A sum of squares for the cluster model in a field on an infinite stub chain

Each site has a spin ½ with Pauli matrices X, Y, Z, and a string is a product of these. H is the sum of h over all shifts of the site numbers by multiples of 3. Enclose the ground-state energy per cell, e₀, for
  (a) h = −4Z₃X₄Z₅Z₆ − Z₁X₂ − 4Z₁X₃Z₄ − Y₁ − Y₂ − Y₃
  (b) h = −4Z₃X₄Z₅Z₆ − Z₁X₂ − 4Z₁X₃Z₄ − 2Y₁ − 3Y₂ − 2Y₃

Bounds are rounded outwards (lower ones down, upper ones up). Unless stated otherwise, percentages come from the rounded numbers as printed.

(a) Giving each term its own lowest eigenvalue, e₀ ≥ −12. The aim is to write the energy as a constant plus squares A†A, whose means cannot be negative. H is unchanged by shifts. Average the ground state over them, and write ≃ between operators that then have equal means. In A†A, two strings with real coefficients leave a cross term only if they commute, and a relative factor i reverses that. Take
  A₁ = 1 − 3Y₃ − 3iZ₁Z₃Z₄
    A₁†A₁ = 19 − 6Y₃ − 18Z₁X₃Z₄
  A₂ = 5 − 4Z₃X₄Z₅Z₆ − Z₄X₅ − Y₄ − Y₅
    A₂² = 44 − 40Z₃X₄Z₅Z₆ − 10Z₄X₅ − 10Y₄ − 10Y₅ + 8Z₃Y₄Y₅Z₆ + 2Y₄Y₅ ≃ 44 − 40Z₃X₄Z₅Z₆ − 10Z₁X₂ − 10Y₁ − 10Y₂ + 8Z₃Y₄Y₅Z₆ + 2Y₁Y₂
  A₃ = 7 − 3Z₃X₄Z₅Z₆ − 4Z₁X₃Z₄ − 4iZ₁X₃X₄ − 2iZ₃X₄X₅Z₆ − 3iZ₃Z₄Z₅Z₆
    A₃†A₃ = 103 − 42Z₃X₄Z₅Z₆ − 56Z₁X₃Z₄ − 12Y₅ − 14Y₄ − 12Y₄Y₅ ≃ 103 − 42Z₃X₄Z₅Z₆ − 56Z₁X₃Z₄ − 12Y₂ − 14Y₁ − 12Y₁Y₂
  A₄ = X₅X₆Z₇ − Z₃Y₄Z₅Y₆Z₇
    A₄² = 2 − 2Z₃Y₄Y₅Z₆
Let W = 12A₁†A₁ + 6A₂² + A₃†A₃ + 24A₄², and compare it with the energy term by term:
operator | coefficient in W | in 72h
Z₃X₄Z₅Z₆ | 6·(−40) − 42 = −282 | −288
Z₁X₂ | 6·(−10) = −60 | −72
Z₁X₃Z₄ | 12·(−18) − 56 = −272 | −288
Y₁ | 6·(−10) − 14 = −74 | −72
Y₂ | 6·(−10) − 12 = −72 | −72
Y₃ | 12·(−6) = −72 | −72
Z₃Y₄Y₅Z₆ | 6·8 + 24·(−2) = 0 | 0
Y₁Y₂ | 6·2 − 12 = 0 | 0
1 | 12·19 + 6·44 + 103 + 24·2 = 643 | 0
So 72h ≃ W − 643 − 6Z₃X₄Z₅Z₆ − 12Z₁X₂ − 16Z₁X₃Z₄ + 2Y₁. As ⟨W⟩ ≥ 0 and no string's mean exceeds 1 in size, e₀ ≥ (−643 − 6 − 12 − 16 − 2)/72 = −679/72 ≥ −9.4306.

For an upper bound, start from the uniform mixture with Z₁X₂ = Z₁X₃Z₄ = Z₃X₄Z₅Z₆ = 1, repeated every three sites. With c = cos θ and s = sin θ, U = exp(iθG/2) has U†PU = cP + i·sPG if P anticommutes with G. Apply U, with all its repeats, for
  G = Z₁Z₂, c₁ = 40/41, s₁ = −9/41
Only products of the fixed strings have nonzero means in the starting state, so ⟨Z₃X₄Z₅Z₆⟩ = ⟨Z₁X₂⟩ = c₁ = 40/41, ⟨Z₁X₃Z₄⟩ = 1, ⟨Y₁⟩ = ⟨Y₃⟩ = 0, ⟨Y₂⟩ = −s₁ = 9/41. This gives ⟨h⟩ = −4·(40/41) − 40/41 − 4 − 9/41 = −373/41 ≤ −9.0975.

Hence −9.4306 ≤ e₀ ≤ −9.0975, a gap of 3.7% of the trial energy's depth below the spectrum's mean (at 0). A ring of 12 sites gives −9.181 (uncertified). Of the unrounded lower bound's slack in that ring, in shares rounded to add up, the squares in turn hold 44%, 21%, 17%, 2%, and the leftover terms 16%.

(b) Term by term, e₀ ≥ −16. Average as before. Take
  A₁ = 3Y₁ − 2Y₃ − 2iX₁X₂
    A₁†A₁ = 17 − 12Y₁Y₃ − 12Z₁X₂
  A₂ = 12 − 5Z₃X₄Z₅Z₆ − Z₄X₅ − 7Y₅ − 3Z₃Y₄Z₅Y₆Z₇
    A₂² = 228 − 120Z₃X₄Z₅Z₆ − 24Z₄X₅ − 168Y₅ − 72Z₃Y₄Z₅Y₆Z₇ + 10Z₃Y₄Y₅Z₆ + 30Z₄X₆Z₇ − 6Z₃X₄Y₅Y₆Z₇ ≃ 228 − 120Z₃X₄Z₅Z₆ − 24Z₁X₂ − 168Y₂ − 72Z₃Y₄Z₅Y₆Z₇ + 10Z₃Y₄Y₅Z₆ + 30Z₁X₃Z₄ − 6Z₃X₄Y₅Y₆Z₇
  A₃ = 10 − 3Z₃X₄Z₅Z₆ − 6Z₄X₆Z₇ − 3Y₄ − 3Y₆
    A₃² = 163 − 60Z₃X₄Z₅Z₆ − 120Z₄X₆Z₇ − 60Y₄ − 60Y₆ + 36Z₃Y₄Z₅Y₆Z₇ + 18Y₄Y₆ ≃ 163 − 60Z₃X₄Z₅Z₆ − 120Z₁X₃Z₄ − 60Y₁ − 60Y₃ + 36Z₃Y₄Z₅Y₆Z₇ + 18Y₁Y₃
Let W = 3A₁†A₁ + A₂² + 2A₃²:
operator | in W | in 60h
Z₃X₄Z₅Z₆ | −120 + 2·(−60) = −240 | −240
Z₁X₂ | 3·(−12) − 24 = −60 | −60
Z₁X₃Z₄ | 30 + 2·(−120) = −210 | −240
Y₁ | 2·(−60) = −120 | −120
Y₂ | −168 | −180
Y₃ | 2·(−60) = −120 | −120
Y₁Y₃ | 3·(−12) + 2·18 = 0 | 0
Z₃Y₄Z₅Y₆Z₇ | −72 + 2·36 = 0 | 0
Z₃Y₄Y₅Z₆ | 10 | 0
Z₃X₄Y₅Y₆Z₇ | −6 | 0
1 | 3·17 + 228 + 2·163 = 605 | 0
So 60h ≃ W − 605 − 30Z₁X₃Z₄ − 12Y₂ − 10Z₃Y₄Y₅Z₆ + 6Z₃X₄Y₅Y₆Z₇. Thus e₀ ≥ (−605 − 30 − 12 − 10 − 6)/60 = −11.05.

For an upper bound, start from the uniform mixture with Z₁X₂ = Z₁X₃Z₄ = Z₃X₄Z₅Z₆ = 1, repeated every three sites. Apply U, with all its repeats, in turn for
  G = Z₁Z₂, c₁ = 15/17, s₁ = −8/17
  G = Z₁Z₃Z₄, c₂ = 40/41, s₂ = −9/41
Then ⟨Z₃X₄Z₅Z₆⟩ = c₁c₂² = 24000/28577, ⟨Z₁X₂⟩ = c₁ = 15/17, ⟨Z₁X₃Z₄⟩ = c₂ = 40/41, ⟨Y₁⟩ = 0, ⟨Y₂⟩ = −s₁ = 8/17, ⟨Y₃⟩ = −s₂ = 9/41. This gives ⟨h⟩ = −4·(24000/28577) − 15/17 − 4·(40/41) − 3·(8/17) − 2·(9/41) ≤ −9.9949.

Hence −11.05 ≤ e₀ ≤ −9.9949, a gap of 11% of the trial energy's depth below the spectrum's mean (at 0). A ring of 12 sites gives −10.233. The squares hold 37%, 12%, 33%, and the leftover terms 18%.